The second gap of the optical superlattice 6 cos 2x + 4 cos 4x + 12 cos 6x

An atom on the infinite line has H = −d²/dx² + V with V = 6 cos 2x + 4 cos 4x + 12 cos 6x, of period π, in recoil units. Bound the gap between bands 2 and 3.

Bounds are rounded outwards (lower ones down, upper ones up). Percentages, and bounds on the gap for this V, come from the printed numbers.

V is even, so by Floquet theory gap n lies between the levels aₙ and bₙ that grow out of cos nx and sin nx. Here they are a₂ and b₂, of period π. Subdividing the period proves V ≥ v = −14.1, against −22 from the amplitudes alone.

a₂ is the second level among 1, cos 2x, cos 4x, …, where
V × 1 = 6 cos 2x + 4 cos 4x + 12 cos 6x
V cos 2x = 3 + 2 cos 2x + 9 cos 4x + 2 cos 6x + 6 cos 8x
V cos 4x = 2 + 9 cos 2x + 3 cos 6x + 2 cos 8x + 6 cos 10x
V cos 6x = 6 + 2 cos 2x + 3 cos 4x + 3 cos 8x + 2 cos 10x + 6 cos 12x
V cos 8x = 6 cos 2x + 2 cos 4x + 3 cos 6x + 3 cos 10x + 2 cos 12x + 6 cos 14x
Twice the mean of f(H − E)g, for f and g up to cos 8x, is the matrix

  [−2E, 6, 4, 12, 0]
  [6, 6 − E, 9, 2, 6]
  [4, 9, 16 − E, 3, 2]
  [12, 2, 3, 36 − E, 3]
  [0, 6, 2, 3, 64 − E]

At E = 1.6 its pivots in Gaussian elimination (exact in sign) are −3.20, 15.7, 2.00, 10.4 and −1.21. As two are negative, min–max gives a₂ < 1.6. On the omitted waves H − E ≥ q² + v − E, where q ≥ 10 is the wave number. So the Schur complement is at least the matrix minus Σ uuᵀ/(q² + v − E), with u each wave's column of couplings. For the lower bound take E = 1.45:

omitted | u | denominator
cos 10x | (0, 0, 6, 2, 3) | 100 − 14.1 − 1.45 = 84.45
cos 12x | (0, 0, 0, 6, 2) | 144 − 14.1 − 1.45 = 128.45
cos 14x | (0, 0, 0, 0, 6) | 196 − 14.1 − 1.45 = 180.45

The entries that change are
(3, 3): 14.55 − 36/84.45 ≈ 14.1237
(3, 4): 3 − 12/84.45 ≈ 2.8579
(3, 5): 2 − 18/84.45 ≈ 1.7869
(4, 4): 34.55 − 4/84.45 − 36/128.45 ≈ 34.2224
(4, 5): 3 − 6/84.45 − 12/128.45 ≈ 2.8355
(5, 5): 62.55 − 9/84.45 − 4/128.45 − 36/180.45 ≈ 62.2128

The pivots become −2.90, 17.0, 2.05, 10.9 and 0.790. As only one is negative, a₂ ≥ 1.45.

b₂ is the lowest level among sin 2x, sin 4x, sin 6x, …, where
V sin 2x = −2 sin 2x − 3 sin 4x + 2 sin 6x + 6 sin 8x
V sin 4x = −3 sin 2x + 3 sin 6x + 2 sin 8x + 6 sin 10x
V sin 6x = 2 sin 2x + 3 sin 4x + 3 sin 8x + 2 sin 10x + 6 sin 12x
V sin 8x = 6 sin 2x + 2 sin 4x + 3 sin 6x + 3 sin 10x + 2 sin 12x + 6 sin 14x
V sin 10x = 6 sin 4x + 2 sin 6x + 3 sin 8x + 3 sin 12x + 2 sin 14x + 6 sin 16x
Up to sin 10x the matrix is

  [2 − E, −3, 2, 6, 0]
  [−3, 16 − E, 3, 2, 6]
  [2, 3, 36 − E, 3, 2]
  [6, 2, 3, 64 − E, 3]
  [0, 6, 2, 3, 100 − E]

At E = 0.61 its pivots are 1.39, 8.92, 26.5, 0.332 and −151. As one is negative, b₂ < 0.61. For the lower bound take E = 0.6:

omitted | u | denominator
sin 12x | (0, 0, 6, 2, 3) | 144 − 14.1 − 0.6 = 129.3
sin 14x | (0, 0, 0, 6, 2) | 196 − 14.1 − 0.6 = 181.3
sin 16x | (0, 0, 0, 0, 6) | 256 − 14.1 − 0.6 = 241.3

The entries that change are
(3, 3): 35.4 − 36/129.3 ≈ 35.1216
(3, 4): 3 − 12/129.3 ≈ 2.9072
(3, 5): 2 − 18/129.3 ≈ 1.8608
(4, 4): 63.4 − 4/129.3 − 36/181.3 ≈ 63.1705
(4, 5): 3 − 6/129.3 − 12/181.3 ≈ 2.8874
(5, 5): 99.4 − 9/129.3 − 4/181.3 − 36/241.3 ≈ 99.1591

The pivots become 1.40, 8.97, 26.3, 0.921 and 5.41. As none is negative, b₂ ≥ 0.6.

So 0.84 ≤ a₂ − b₂ ≤ 1. With other numbers of waves in each sector:

waves | b₂ | a₂ | uncertainty/gap | time
2 | [0.2, 1.4] | [−5, 9] | 1742% | 2 ms
3 | [0.43, 1.20] | [1.1, 2.2] | 214% | 2 ms
4 | [0.599, 0.614] | [1.42, 1.75] | 40% | 2 ms
5 | [0.6004, 0.6053] | [1.45, 1.60] | 18% | 2 ms
6 | [0.6008, 0.6027] | [1.4734, 1.4770] | 0.63% | 2 ms
7 | [0.6009811, 0.6009909] | [1.47376, 1.47422] | 0.054% | 2 ms
8 | [0.6009813, 0.6009854] | [1.47377, 1.47399] | 0.026% | 2 ms
9 | [0.60098149, 0.60098232] | [1.4737887, 1.4737912] | 0.00038% | 2 ms

The gap therefore lies in [0.87280638, 0.87280971]. Against a₂ ≈ 1.4738, the upper bound from five waves, 1.5973, is 0.1235 too high and the lower one, 1.4519, is 0.0219 too low. Using the smallest denominator throughout would leave it 0.0247 too low. Aronszajn's projection of V − v on the same waves leaves it 0.0130 too low.

Perturbatively, a₂ − b₂ is about twice the amplitude for scattering from wave number −2 to 2. Keeping only forward steps:
−2 → 0 → 2: 3×3/4 ≈ 2.25
−2 → 2: 2
Twice their sum is about 8.50, which is 9.74 times the true value.

Changing one amplitude:

amplitude of cos 6x | a₂ − b₂
−12 | [10.5, 10.6]
0 | [5.20, 5.21]
6 | [2.50, 2.51]
12 | [0.872, 0.873]
24 | [−0.160, −0.159]
36 | [−0.229, −0.228]

The change of sign proves that gap 2 closes for some amplitude between 12 and 24.